Young-diagram inequalities for the SU(5) double sawtooth chain

For each n ∈ ℤ, the sites aₙ, bₙ and cₙ have five states (colours), P swaps two sites, and

H = Σₙ [P(aₙ, bₙ) + P(aₙ, cₙ) + P(bₙ, aₙ₊₁) + P(cₙ, aₙ₊₁) + P(aₙ, aₙ₊₁)].

Bound the ground-state energy per cell, e, in exact rationals.

Bounds and percentage ranges are rounded outwards (lower ends down, upper ends up). The gap and percentages come from the printed bounds.

Averaged over n, let x = ⟨P(aₙ, bₙ) + P(aₙ, cₙ) + P(bₙ, aₙ₊₁) + P(cₙ, aₙ₊₁)⟩/4 and y = ⟨P(aₙ, aₙ₊₁)⟩, so that e = 4x + y. A block here is two groups of sites, with one coupling inside each and one between them. The sum P(A) of all swaps in a group equals Σ(column − row) over the boxes of its Young diagram, which has at most five rows and is written by row lengths. The swaps across are P(A; B) = P(A ∪ B) − P(A) − P(B), and α⊗β → γ gives the diagrams of A, B and A ∪ B. A block's lowest level, averaged over its images under the lattice's symmetries, is a linear inequality on the means, and a linear program combines these.

Single bonds give x ≥ −1 and y ≥ −1, so e ≥ −4 − 1 = −5. Such blocks of three, four or five gain nothing in x and y alone.

Blocks of six sites:
- P(a₁, b₁, c₁, b₂, c₂; a₂) is least for [2111]⊗[1] → [21111], at −9 + 5 = −4, so 4x + y ≥ −4 (the last optimum had −5).
Then e = (4x + y) ≥ −4. An optimal point is x = −4/5, y = −4/5.

All two-group blocks of up to six among seven consecutive sites (ordered a₁, b₁, c₁, a₂, …), with 9 unknowns, stay at −4.

From above, take products of antisymmetrized blocks. A swap is −1 inside one, and between blocks its mean is the chance of equal colours. Periods of 1, 2, 3 and 4 cells were searched.
- Single sites, repeated every two cells: give colour 1 to a₁, colour 2 to b₁, c₁, b₂, c₂ and colour 3 to a₂. Then x = 0 and y = 0, so e ≤ 0.
- Pairs, repeated every two cells: antisymmetrize a₁b₁ in colours {1, 2} and a₂b₂ in colours {3, 4}; give colour 5 to c₁, c₂. Then x = (−2×1 + 6×0)/8 = −1/4 and y = 0, so e ≤ −1.
- Up to five sites, repeated every two cells: antisymmetrize c₁a₂b₂c₂a₃ in a singlet; give colour 1 to b₁. Then x = (3×1/5 − 5×1)/8 = −11/20 and y = (1/5 − 1)/2 = −2/5, so e ≤ −13/5 = −2.6.

Numerically, weighted clusters of 7 sites certify e ≥ −3.602 (0.2 s for the best cluster tried), and a matrix-product state of bond dimension 32 certifies e ≤ −3.060 (15 s). The gap between the rational bounds −4 and −13/5 is 1.40, about 34% of the best upper bound's depth below the infinite-temperature energy of 1. By the numerical bounds, the rational lower bound's own error is 28 to 68% of that gap.

The matrix-product state has x = −0.672 and y = −0.374 (uncertified).

With coupling J on the y bonds, e = 4x + Jy. Other blocks then matter too:
- 2P(a₁, a₂; b₁) − P(a₁, a₂) is least for [11]⊗[1] → [111], at 2(−3 + 1) − (−1) = −3, tied with [2]⊗[1] → [21], so 4x − y ≥ −3.
- P(a₁, b₁, c₁, b₂, a₃; a₂) is least for [2111]⊗[1] → [21111], at −9 + 5 = −4, so 3x + 2y ≥ −4.

J | optimal x, y | e ≥
0 to 1 | −7/8, −1/2 | −7/2 − (1/2)J
1 to 8/3 | −4/5, −4/5 | −16/5 − (4/5)J
8/3 to 4 | −2/3, −1 | −8/3 − J